Temple's inequality by Wick ordering in two dimensions

(a) A particle in two dimensions has H = −∇² + V with V = 2x⁴ + x²y²/2 + y⁴/4 − x²y/5 (ħ²/2m = 1). E₀ is its lowest energy. Enclose E₀ from the mean and variance of H in a Gaussian.
(b) As in (a), with V = 2x⁴ + x²y²/2 + y⁴/2 − x²y/5.
(c) As in (a), with V = 2x⁴ + x²y²/2 + y⁴ − x²y/5.

Bounds are rounded outwards (lower ones down, upper ones up), and energy variances are rounded up. Gaps and percentages come from the rounded numbers as printed.

(a) The ground state is unchanged by every reversal of coordinates that keeps V; let E₁ be the next such level. With V₀ = 9x²/4 + y²,
  V − V₀ = 2(x² + y²/8 − y/20 − 23/40)² + (7/32)(y² + 2y/35 − 59/35)² + x²/20 + (27/1400)(y − 17/9)² − 811/600
V₀'s first such excited state is the one that grows as y times its Gaussian, at 3/2 + 1 + 2 = 9/2, so E₁ ≥ 9/2 − 811/600 > 31/10 = ρ. If E₁ ≥ ρ, then (H − E₀)(H − ρ) ≥ 0, so a state of mean energy η < ρ and variance σ² gives Temple's bounds η − σ²/(ρ − η) ≤ E₀ ≤ η.

If a Gaussian φ² gives x the variance α, the Wick powers :x²: = x² − α, :x³: = x³ − 3αx and :x⁴: = x⁴ − 6αx² + 3α² are orthogonal, with ⟨(:xⁿ:)²⟩ = n!αⁿ. Mixed powers are their products. In them, the constant term of Hφ/φ is η and the rest gives σ².

Take φ = e^(−x² − y²/2), with variances (1/4, 1/2). Then
  Hφ/φ = 2x⁴ + x²y²/2 + y⁴/4 − x²y/5 − 4x² − y² + 3
    = 2:x⁴: + (1/2):x²y²: + (1/4):y⁴: − (1/5):x²y: − (3/4):x²: − (1/8):y²: − (1/20):y: + 17/8
  σ² = 2²(3/32) + (1/2)²(1/16) + (1/4)²(3/2) + (1/5)²(1/16) + (3/4)²(1/8) + (1/8)²(1/2) + (1/20)²(1/2) ≤ 0.567
with 66% of that from :x⁴:. So η = 17/8 and E₀ ≥ 17/8 − 0.567/(31/10 − 17/8) = 4013/2600 > 1.543.

So 1.543 ≤ E₀ ≤ 2.125, a gap of 28% of the zero-point energy (2.08). Numerically (uncertified) E₀ ≈ 2.0802. On the same scale the lower bound misses it by 26%, and the upper by 2.2%.

(b) With V₀ = 16x²/9 + 16y²/9,
  V − V₀ = 2(x² + 3y²/40 − 89/180)² + (391/800)(y² − 5866/3519)² + (1/5)(xy − x/2)² + 3x²/20 − 58498/31671
V₀'s first such excited state is the one that grows as y times its Gaussian, at 4/3 + 4/3 + 8/3 = 16/3, so E₁ ≥ 16/3 − 58498/31671 > 17/5 = ρ.

Take φ = e^(−x² − y²/2), with variances (1/4, 1/2). Then
  Hφ/φ = 2x⁴ + x²y²/2 + y⁴/2 − x²y/5 − 4x² − y² + 3
    = 2:x⁴: + (1/2):x²y²: + (1/2):y⁴: − (1/5):x²y: − (3/4):x²: + (5/8):y²: − (1/20):y: + 37/16
  σ² = 2²(3/32) + (1/2)²(1/16) + (1/2)²(3/2) + (1/5)²(1/16) + (3/4)²(1/8) + (5/8)²(1/2) + (1/20)²(1/2) ≤ 1.04
with 36% of that from :x⁴:. So η = 37/16 and E₀ ≥ 37/16 − 1.04/(17/5 − 37/16) = 9439/6960 > 1.356.

Take φ = e^(−x² − 2y²/3), with variances (1/4, 3/8). Then
  Hφ/φ = 2x⁴ + x²y²/2 + y⁴/2 − x²y/5 − 4x² − 16y²/9 + 10/3
    = 2:x⁴: + (1/2):x²y²: + (1/2):y⁴: − (1/5):x²y: − (13/16):x²: − (19/36):y²: − (1/20):y: + 883/384
  σ² = 2²(3/32) + (1/2)²(9/256) + (1/2)²(243/512) + (1/5)²(3/64) + (13/16)²(1/8) + (19/36)²(9/32) + (1/20)²(3/8) ≤ 0.667
with 56% of that from :x⁴:. So η = 883/384 and E₀ ≥ 883/384 − 0.667/(17/5 − 883/384) > 1.693.

So 1.693 ≤ E₀ ≤ 2.300, a gap of 27% of the zero-point energy. Numerically (uncertified) E₀ ≈ 2.2394. On the same scale the lower bounds 1.356 and 1.693 miss it by 39% and 24%, and the upper bounds 2.313 and 2.300 by 3.3% and 2.7%.

(c) With V₀ = 9x²/4 + 9y²/4,
  V − V₀ = 2(x² + y²/8 − y/20 − 47/80)² + (31/32)(y² + 2y/155 − 321/310)² + x²/10 + (139/3100)(y − 142/139)² − 6171/3475
V₀'s first such excited state is the one that grows as y times its Gaussian, at 3/2 + 3/2 + 3 = 6, so E₁ ≥ 6 − 6171/3475 > 21/5 = ρ.

Take φ = e^(−x² − y²), with variances (1/4, 1/4). Then
  Hφ/φ = 2x⁴ + x²y²/2 + y⁴ − x²y/5 − 4x² − 4y² + 4
    = 2:x⁴: + (1/2):x²y²: + :y⁴: − (1/5):x²y: − (7/8):x²: − (19/8):y²: − (1/20):y: + 83/32
  σ² = 2²(3/32) + (1/2)²(1/64) + (3/32) + (1/5)²(1/32) + (7/8)²(1/8) + (19/8)²(1/8) + (1/20)²(1/4) ≤ 1.28
with 55% of that from :y²:. So η = 83/32 and E₀ ≥ 83/32 − 1.28/(21/5 − 83/32) = 73887/41120 > 1.79.

Take φ = e^(−x² − 3y²/4), with variances (1/4, 1/3). Then
  Hφ/φ = 2x⁴ + x²y²/2 + y⁴ − x²y/5 − 4x² − 9y²/4 + 7/2
    = 2:x⁴: + (1/2):x²y²: + :y⁴: − (1/5):x²y: − (5/6):x²: − (1/8):y²: − (1/20):y: + 5/2
  σ² = 2²(3/32) + (1/2)²(1/36) + (8/27) + (1/5)²(1/24) + (5/6)²(1/8) + (1/8)²(2/9) + (1/20)²(1/3) ≤ 0.772
with 49% of that from :x⁴:. So η = 5/2 and E₀ ≥ 5/2 − 0.772/(21/5 − 5/2) = 1739/850 > 2.04.

So 2.04 ≤ E₀ ≤ 2.50, a gap of 19% of the zero-point energy. Numerically (uncertified) E₀ ≈ 2.446. On the same scale the lower bounds 1.79 and 2.04 miss it by 27% and 17%, and the upper bounds 2.60 and 2.50 by 6.3% and 2.2%.